Local energies of the spin-1 compass sawtooth chain with single-ion anisotropy

Each cell n ∈ ℤ has spins aₙ and bₙ of length 1 (ħ = 1), and

H = Σₙ [aˣₙbˣₙ + bˣₙaˣₙ₊₁ − aᶻₙaᶻₙ₊₁ − 0.25 [(aᶻₙ)² + (bᶻₙ)²]].

Bound the ground-state energy per cell, e, by Barta's inequality with Jastrow functions.

Bounds are rounded outwards (lower ones down, upper ones and ⟨H⟩ up), but values after ≈ are rounded to the nearest. Gaps come from the printed bounds.

Turning every aₙ by π about z leaves no positive off-diagonal element. The ground state is then nonnegative, so for any ψ > 0, e is an average of the local energy Hψ/ψ per cell over configurations, and at least its minimum. For spins of length s and z component m, put ψ = φ Π √binomial(2s, s + m). A step from m to m ± 1 then contributes s ∓ m in place of a square root. A pattern lists the sites in the order a₁, b₁, a₂, … and repeats. In patterns, +, 0 and − are m = 1, 0 and −1.

For φ = 1 the local energy is −3.5 on ++, −3.25 on +0, −2.25 on 0+, −2 on 00 and −3.375 on +++0, and a search of all patterns finds nothing lower than −3.5.

For φ = Πₙ u^((aᶻₙ)²) v^((bᶻₙ)²), lowering aᶻₙ and lowering bᶻₙ multiplies φ by u^(−2aᶻₙ + 1) v^(−2bᶻₙ + 1); lowering aᶻₙ and raising bᶻₙ, by u^(−2aᶻₙ + 1) v^(2bᶻₙ + 1); lowering bᶻₙ and lowering aᶻₙ₊₁, by u^(−2aᶻₙ₊₁ + 1) v^(−2bᶻₙ + 1); lowering bᶻₙ and raising aᶻₙ₊₁, by u^(2aᶻₙ₊₁ + 1) v^(−2bᶻₙ + 1) (with the values before the move).

pattern | local energy | at u = 4/3, v = 13/12
++ | −1.5 − 2u⁻¹v⁻¹ | −2.8846
+0 | −1.25 − 2u⁻¹v | −2.8750
0+ | −0.25 − 2uv⁻¹ | −2.7115
00 | −2uv | −2.8889
+++0 | −1.375 − u⁻¹v⁻¹ − u⁻¹v | −2.8798

Each piece of the local energy depends on at most three consecutive spins, so a configuration is a path through overlapping words, and the lowest is a cycle. The table shows a few, including the lowest from a search of them all, the pattern 00, so e ≥ −26/9 ≈ −2.8889.

For φ = Πₙ u^((aᶻₙ)²) v^(aᶻₙaᶻₙ₊₁) w^((bᶻₙ)²), lowering aᶻₙ and lowering bᶻₙ multiplies φ by u^(−2aᶻₙ + 1) v^(−aᶻₙ₋₁ − aᶻₙ₊₁) w^(−2bᶻₙ + 1); lowering aᶻₙ and raising bᶻₙ, by u^(−2aᶻₙ + 1) v^(−aᶻₙ₋₁ − aᶻₙ₊₁) w^(2bᶻₙ + 1); lowering bᶻₙ and lowering aᶻₙ₊₁, by u^(−2aᶻₙ₊₁ + 1) v^(−aᶻₙ − aᶻₙ₊₂) w^(−2bᶻₙ + 1); lowering bᶻₙ and raising aᶻₙ₊₁, by u^(2aᶻₙ₊₁ + 1) v^(aᶻₙ + aᶻₙ₊₂) w^(−2bᶻₙ + 1).

pattern | local energy | at u = 15/13, v = 13/10, w = 16/15
++ | −1.5 − 2u⁻¹v⁻²w⁻¹ | −2.4615
+0 | −1.25 − 2u⁻¹v⁻²w | −2.3440
0+ | −0.25 − 2uw⁻¹ | −2.4135
00 | −2uw | −2.4615
++0+ | −0.375 − u⁻¹w⁻¹ − 0.5(uv⁻²w⁻¹ + uv²w⁻¹) | −2.4216
+000 | −0.125 − u⁻¹w − 0.5(uv⁻²w + uv²w) | −2.4536

With words of five spins, the search finds no cycle below the pattern ++, so e ≥ −32/13 ≈ −2.4615.

A matrix-product state of bond dimension 32 gives e ≤ −2.345. Each row below optimizes one factor for every product of z components of its type and of even degree. Distances count places in the order above. The factors printed above were simplified, so a row of the same type can do better. A gap is the distance to −2.345 as a fraction of that bound's depth below the infinite-temperature energy of −1/3.

products | factors | e ≥ | gap | some lowest patterns | ⟨H⟩ in ψ | time
one site | 2 | −2.88601 | 27% | ++, +0, 00 | −2.210 | 0.01 s
pairs, distance ≤ 1 | 4 | −2.88601 | 27% | ++, +0, +− | −2.210 | 0.01 s
pairs, distance ≤ 2 | 6 | −2.450 | 5.2% | ++, +−, 00 | −2.3398 | 0.04 s
pairs, distance ≤ 3 | 8 | −2.450 | 5.2% | ++, +−, 00 | −2.3398 | 0.1 s
degree ≤ 4, distance ≤ 1 | 6 | −2.851 | 25% | ++, +0, +− | −2.199 | 0.02 s
degree ≤ 4, distance ≤ 2 | 16 | −2.424 | 3.9% | ++, +0, +− | −2.3412 | 0.1 s

So local energies and that state give −2.424 ≤ e ≤ −2.345. The lower bound comes from the optimized factors of the row “degree ≤ 4, distance ≤ 2”, by a separate certificate that is not printed. For comparison, locally translation-invariant density matrices on five spins give e ≥ −2.370 (0.3 s), a gap of 0.025, which is 3.2 times narrower than the 0.079 of local energies. Altogether, with those density matrices, −2.370 ≤ e ≤ −2.345.